Contact forces on a line: energy bounds for AABB and AAABB with masses 3 : 1

Particles on a continuous line, at zero total momentum, have H = Σpᵢ²/2mᵢ − Σgᵢⱼ δ(xᵢ − xⱼ), with ħ = 1, masses m_A = 3 and m_B = 1, and couplings g_AA = 2, g_AB = 2 and g_BB = 1. Like particles are bosons. Bound the bottom E of the spectrum of AABB and AAABB, and test its stability.

Bounds given as decimals are rounded outwards (lower ones down, upper ones up), and decimal values of ε down. Percentages come from the printed numbers.

Pairs. If the kinetic energy is shared out as Σaᵢⱼpᵢⱼ², with pᵢⱼ conjugate to xᵢ − xⱼ, each attractive pair contributes at least −g²/4a. With μ the reduced mass, the naive a = 1/[2μ(N − 1)], for N particles, drops the pairs' overall motion, and Hall and Post's a = (mᵢ + mⱼ)/(2μΣm) does not. Their optimized version also mixes spectators' momenta into each pᵢⱼ (particles are numbered alphabetically). Percentages are gaps to the best upper bound, relative to its size.
For AABB, the attractive pairs AA, AB and BB get a = (1/9, 2/9, 1/3) and E ≥ −9 + 4 × (−9/2) − 3/4 = −111/4 (91%), or a = (1/4, 1/3, 1/4) and E ≥ −4 + 4 × (−3) − 1 = −17 (17%). Optimizing gained nothing, once the mixing was rounded to simple fractions.
For AAABB, the attractive pairs AA, AB and BB get a = (1/12, 1/6, 1/4) and E ≥ 3 × (−12) + 6 × (−6) − 1 = −73 (110%), or a = (2/11, 8/33, 2/11) and E ≥ 3 × (−11/2) + 6 × (−33/8) − 11/8 = −341/8 (22%). Optimizing gained nothing, once the mixing was rounded to simple fractions.

Orderings. Cut space into the orderings of the particles, and split each contact's g into shares y and y′ for the two orderings that meet there. In one ordering, give the particles numbers u that step up by y from left to right. Completing the squares |∂ᵢΨ + 2mᵢuᵢΨ|², with Σmu shifted to 0, absorbs those shares and leaves the energy ε = −2[Σmu² − (Σmu)²/Σm], so E ≥ min ε. One choice is y = g/2. Another is Barta's, 2mᵢuᵢ = −∂ᵢ ln ψ for ψ = exp(−Σκᵢⱼ|xᵢ − xⱼ|) with κ = μg, and then ε is ψ's local energy. Mirror images are counted together.
For AABB, κ = 3 (AA), 3/2 (AB) and 1/2 (BB).
ordering | ε for y = g/2 | 2mu from ψ | its ε
AABB | −199/16 | −6, 0, 5/2, 7/2 | −61/4
ABAB | −19 | −6, −1/2, 3, 7/2 | −55/4
ABBA | −19 | −6, −1/2, 1/2, 6 | −49/4
BAAB | −12 | −7/2, −3, 3, 7/2 | −61/4
Halving is limited by ABAB, where u = (0, 1, 2, 3) and E ≥ −2[22 − 10²/8] = −19 (31%). Barta's choice is limited by AABB, and gives E ≥ −61/4 (4.9%).
For AAABB, κ = 3 (AA), 3/2 (AB) and 1/2 (BB).
ordering | ε for y = g/2 | 2mu from ψ | its ε
AAABB | −317/11 | −9, −3, 3, 4, 5 | −37
AABAB | −452/11 | −9, −3, 1, 6, 5 | −34
AABBA | −452/11 | −9, −3, 1, 2, 9 | −31
ABAAB | −432/11 | −9, −2, 0, 6, 5 | −34
ABABA | −52 | −9, −2, 0, 2, 9 | −31
BAAAB | −28 | −5, −6, 0, 6, 5 | −37
Halving is limited by ABABA, where u = (0, 1, 2, 3, 4) and E ≥ −2[70 − 22²/11] = −52 (49%). Barta's choice is limited by AAABB, and gives E ≥ −37 (6.2%).

Best shares. Maximizing min ε, with y + y′ ≥ g at each contact, is a convex problem, whose solution is rounded here. The last column compares its multipliers with the orderings' probabilities in the best one-term trial state, each rounded so that they add up to 1. For AABB:
ordering | y | ε | probability
AABB | 1, 1.19, 0.5 | −14.55 | 0.348 / 0.340
ABAB | 0.801, 0.81, 1.159 | −14.55 | 0.298 / 0.303
ABBA | 0.841, 0.5, 0.841 | −14.54 | 0.078 / 0.085
BAAB | 1.199, 1, 1.199 | −14.55 | 0.276 / 0.272
So E ≥ −14.55, and with six decimals in y, E ≥ −14.543 (0.083%, 0.06 s).
For AAABB:
ordering | y | ε | probability
AAABB | 1, 1, 1.378, 0.5 | −34.86 | 0.252 / 0.243
AABAB | 1, 0.991, 0.622, 1.333 | −34.87 | 0.191 / 0.192
AABBA | 1, 1.029, 0.5, 0.667 | −34.86 | 0.094 / 0.100
ABAAB | 0.609, 1.009, 1, 1.362 | −34.86 | 0.207 / 0.209
ABABA | 0.638, 0.971, 0.971, 0.638 | −34.84 | 0.052 / 0.055
BAAAB | 1.391, 1, 1, 1.391 | −34.87 | 0.204 / 0.201
So E ≥ −34.87, and with six decimals in y, E ≥ −34.860 (0.089%, 0.03 s).

Upper bounds. The state exp(−Σ c × gap between neighbours) is continuous if each rate c depends only on the two groups that the gap separates, and an ordering then has weight Π1/c, as does its mirror image.
For AABB, ψ has c = 6 (A|ABB), 7/2 (B|AAB), 6 (AA|BB) and 13/2 (AB|AB), and the weighted mean of its ε gives E ≤ −14.51. Rates (6.1, 3.4, 5.9, 6.6) give −14.525, and a sum of six such terms gives −14.531 (0.5 s).
For AAABB, ψ has c = 9 (A|AABB), 5 (B|AAAB), 12 (AA|ABB), 11 (AB|AAB) and 9 (BB|AAA), and the weighted mean of its ε gives E ≤ −34.78. Rates (9.2, 4.8, 12, 11, 8.7) give −34.816, and a sum of six such terms gives −34.829 (0.9 s).

Result. The same method bounds the fragments, whose energies are the break-up thresholds. For AABB, −14.543 ≤ E ≤ −14.531. The thresholds obey E(AAB) ≥ −7.891, E(ABB) ≥ −4.000, E(BB) + E(AA) ≥ −3.250 and E(AB) + E(AB) ≥ −3.000, so AABB is stable by at least 6.6. For AAABB, −34.860 ≤ E ≤ −34.829. The thresholds obey E(AAAB) ≥ −22.167, E(AABB) ≥ −14.543, E(AAA) + E(BB) ≥ −12.250 and E(AAB) + E(AB) ≥ −9.391, and the rest are no lower than the last, so AAABB is stable by at least 12.